Beyond T2 with three-electron density matrices: protonated hydrogen cyanide (HCNH⁺) with C–N at 1.9 Å, (6e, 6o)

The model geometry is linear, with these bond lengths in Å: C–N 1.14; C–H1 1.10; N–H2 1.02. From there C–N is set to 1.9 Å, the pieces moving rigidly. H is the Coulomb Hamiltonian of 6 electrons in the 6 natural orbitals of a ¹A₁ CASSCF/def2-SVP solution, with 4 inner orbitals (4 a₁) kept full. This finite model is defined by its integrals in double precision, and its lower bounds say nothing about the continuum.

Orbitals (C2v labels; main atomic weights):
1 (a₁): σ(C–N); N 2p 41%, C 2p 23%, N 2s 20%
2 (b₁), 3 (b₂): π(C–N); N 2p 60%, C 2p 40%
4 (b₁), 5 (b₂): π*(C–N); C 2p 60%, N 2p 40%
6 (a₁): σ*(C–N); C 2p 35%, C 2s 24%, N 2p 20%

The determinant Φ with occupations |222000⟩ lies at −92.5344 hartree. E is H's lowest singlet eigenvalue, in millihartree (mEh) from there, and −E will be called the correlation energy. How much of the gap that the two-electron conditions leave do the four three-electron conditions close, and which of them matter?

Energy bounds are rounded outwards (lower ones down, upper ones up). The gaps and percentages that follow come from the printed numbers, except the last sentence's shares, which are rounded to add up to 100%.

⟨H⟩ is linear in the one- and two-electron density matrices (the moments), so its minimum under conditions that every state obeys is a lower bound, here certified in interval arithmetic. The minimizing moments are called the optimum. With annihilators a, occupations n = a†a and their total N, ⟨B†B⟩ ≥ 0 for any linear combination B of monomials aa (D), a†a† (Q) or a†a (G). For aaa (T1) or a†aa (T2), the three-electron terms cancel in ⟨B†B + BB†⟩ ≥ 0. The moments are spin-invariant, and obey the sum rules ⟨X(N − 6)⟩ = ⟨XS_z⟩ = 0 for X = 1 or a†a.

Full CI (55 ¹A₁ functions) gives a state Ψ with the leading weights |222000⟩ 0.570, |202200⟩ 0.096, |220020⟩ 0.096, |211110⟩ 0.089, |112101⟩ 0.032, |121011⟩ 0.032. With such a weight, Φ may lie well above the Hartree–Fock determinant, which would make relative gaps look smaller. Ψ proves E ≤ −329.163 and is numerically exact, so a lower bound's gap to that is its own slack. With two-electron moments alone:
conditions | E ≥ | gap | gap over −E | seconds
DQG | −351.9 | 22.737 | 6.9% | 0.1
DQG+T1 | −345.16 | 15.997 | 4.9% | 0.2
DQG+T1+T2 | −337.83 | 8.667 | 2.6% | 0.5

T1 and T2 each ask only that a sum of two squares be positive. With three-electron moments as further unknowns, each square can be held positive alone: ⟨B†B⟩ ≥ 0 for B of type aaa (D3) and a†a†a† (Q3), which add up to T1, and a†aa (E3) and a†a†a (F3), which add up to T2. The sum rules, now also with X = a†a†aa, tie the 20 electron triples to the 15 pairs. The unknowns grow from 120 to 835, and the new conditions are matrices of these sizes, by spatial symmetry.
operators | a₁ | a₂ | b₁ | b₂
D3, Q3, spin 1/2 | 18 | 16 | 18 | 18
D3, Q3, spin 3/2 | 4 | 8 | 4 | 4
E3, F3, spin 1/2 | 56 | 48 | 56 | 56
E3, F3, spin 3/2 | 22 | 24 | 22 | 22

Each line below adds some of them to DQG+T1+T2. An eigenvalue is the least value of a condition's mean square over B with coefficients of norm 1, and the last column has those below −10⁻⁵ of the conditions left out, at the optimum found. That optimum is uncertified. Its three-electron moments do not enter ⟨H⟩ and need not be unique, so one violated inequality can sometimes be mended at no cost, even where the whole condition cannot.
added | E ≥ | gap over −E | share of the DQG+T1+T2 gap closed | seconds | eigenvalues
D3 and Q3 | −337.75 | 2.6% | 0.9% | 1.6 | E3 −0.039, F3 −0.041
E3 | −331.20 | 0.62% | 76% | 2.3 | D3 −0.00041, Q3 −0.00082, F3 −0.0020
F3 | −331.031 | 0.57% | 78% | 2.4 | D3 −0.00096, Q3 −0.00026, E3 −0.0018
E3 and F3 | −330.519 | 0.41% | 84% | 2.7 | D3 −0.00014, Q3 −0.00014
all four | −330.486 | 0.40% | 85% | 3.1 | –

With D3 and Q3, the optimum violates F3, for example on orbitals 1 [σ(C–N)], 2 [π(C–N)], 4, 5 [π*(C–N)] and 6 [σ*(C–N)]. Take B₁ = a†₅↑a†₆↑a₄↑, B₂ = a†₅↑a†₆↓a₄↓, B₃ = a†₁↑a†₅↑a₂↑ and B₄ = a†₁↓a†₅↑a₂↓.
rounded mean of | Ψ | optimum
B₁†B₁ = n₄↑(1−n₅↑)(1−n₆↑) = n₄↑ − n₄↑n₅↑ − n₄↑n₆↑ + n₄↑n₅↑n₆↑ | 0.1568 | 0.1618
B₂†B₂ = n₄↓(1−n₅↑)(1−n₆↓) | 0.1188 | 0.1213
B₃†B₃ = (1−n₁↑)n₂↑(1−n₅↑) | 0.0399 | 0.0521
B₄†B₄ = (1−n₁↓)n₂↓(1−n₅↑) | 0.0405 | 0.0499
B₁†B₂ = −(1−n₅↑)a†₄↑a†₆↓a₆↑a₄↓ | 0.0160 | 0.0190
B₁†B₃ = −(1−n₅↑)a†₁↑a†₄↑a₆↑a₂↑ | 0.0490 | 0.0643
B₁†B₄ = −(1−n₅↑)a†₁↓a†₄↑a₆↑a₂↓ | 0.0548 | 0.0638
B₂†B₃ = −(1−n₅↑)a†₁↑a†₄↓a₆↓a₂↑ | 0.0412 | 0.0490
B₂†B₄ = −(1−n₅↑)a†₁↓a†₄↓a₆↓a₂↓ | 0.0394 | 0.0470
B₃†B₄ = −(1−n₅↑)a†₁↓a†₂↑a₂↓a₁↑ | 0.0160 | 0.0205
For B = 2B₁ + 2B₂ − 3B₃ − 3B₄, the last column gives ⟨B†B⟩ = 4×0.1618 + 4×0.1213 + 9×0.0521 + 9×0.0499 + 8×0.0190 − 12×0.0643 − 12×0.0638 − 12×0.0490 − 12×0.0470 + 18×0.0205 = −0.1178, against 0.0292 in Ψ. T2 lets this pass, because the optimum's ⟨BB†⟩ is about 0.50, which makes up for it. Imposing this 4×4 block alone gains next to nothing.

The optima can be compared with Ψ. In this selection, n with no arrow counts both spins, and S is an orbital's spin.
rounded mean of | Ψ | all four | DQG+T1+T2 | DQG
n₁ | 1.854 | 1.848 | 1.841 | 1.850
n₂, n₃ | 1.578 | 1.582 | 1.579 | 1.560
n₄, n₅ | 0.417 | 0.413 | 0.415 | 0.429
n₆ | 0.155 | 0.160 | 0.169 | 0.172
a†₄↑a†₄↓a₂↓a₂↑ | −0.312 | −0.309 | −0.299 | −0.300
a†₆↑a†₆↓a₁↓a₁↑ | −0.158 | −0.161 | −0.167 | −0.182
a†₆↑a†₆↓a₂↓a₂↑ | −0.041 | −0.040 | −0.042 | −0.086
S₂·S₃ | −0.067 | −0.066 | −0.067 | −0.073
S₁·S₂ | −0.031 | −0.031 | −0.033 | −0.036

So −330.486 ≤ E ≤ −329.163. The three-electron conditions divide the gap by about 8.667/1.323 = 6.6, for 6.2 times the run time. What is left is the sum of the certificate's squares in Ψ. In the one found, before rounding, F3 holds 56%, E3 holds 38%, Q3 holds 4% and the others 2%.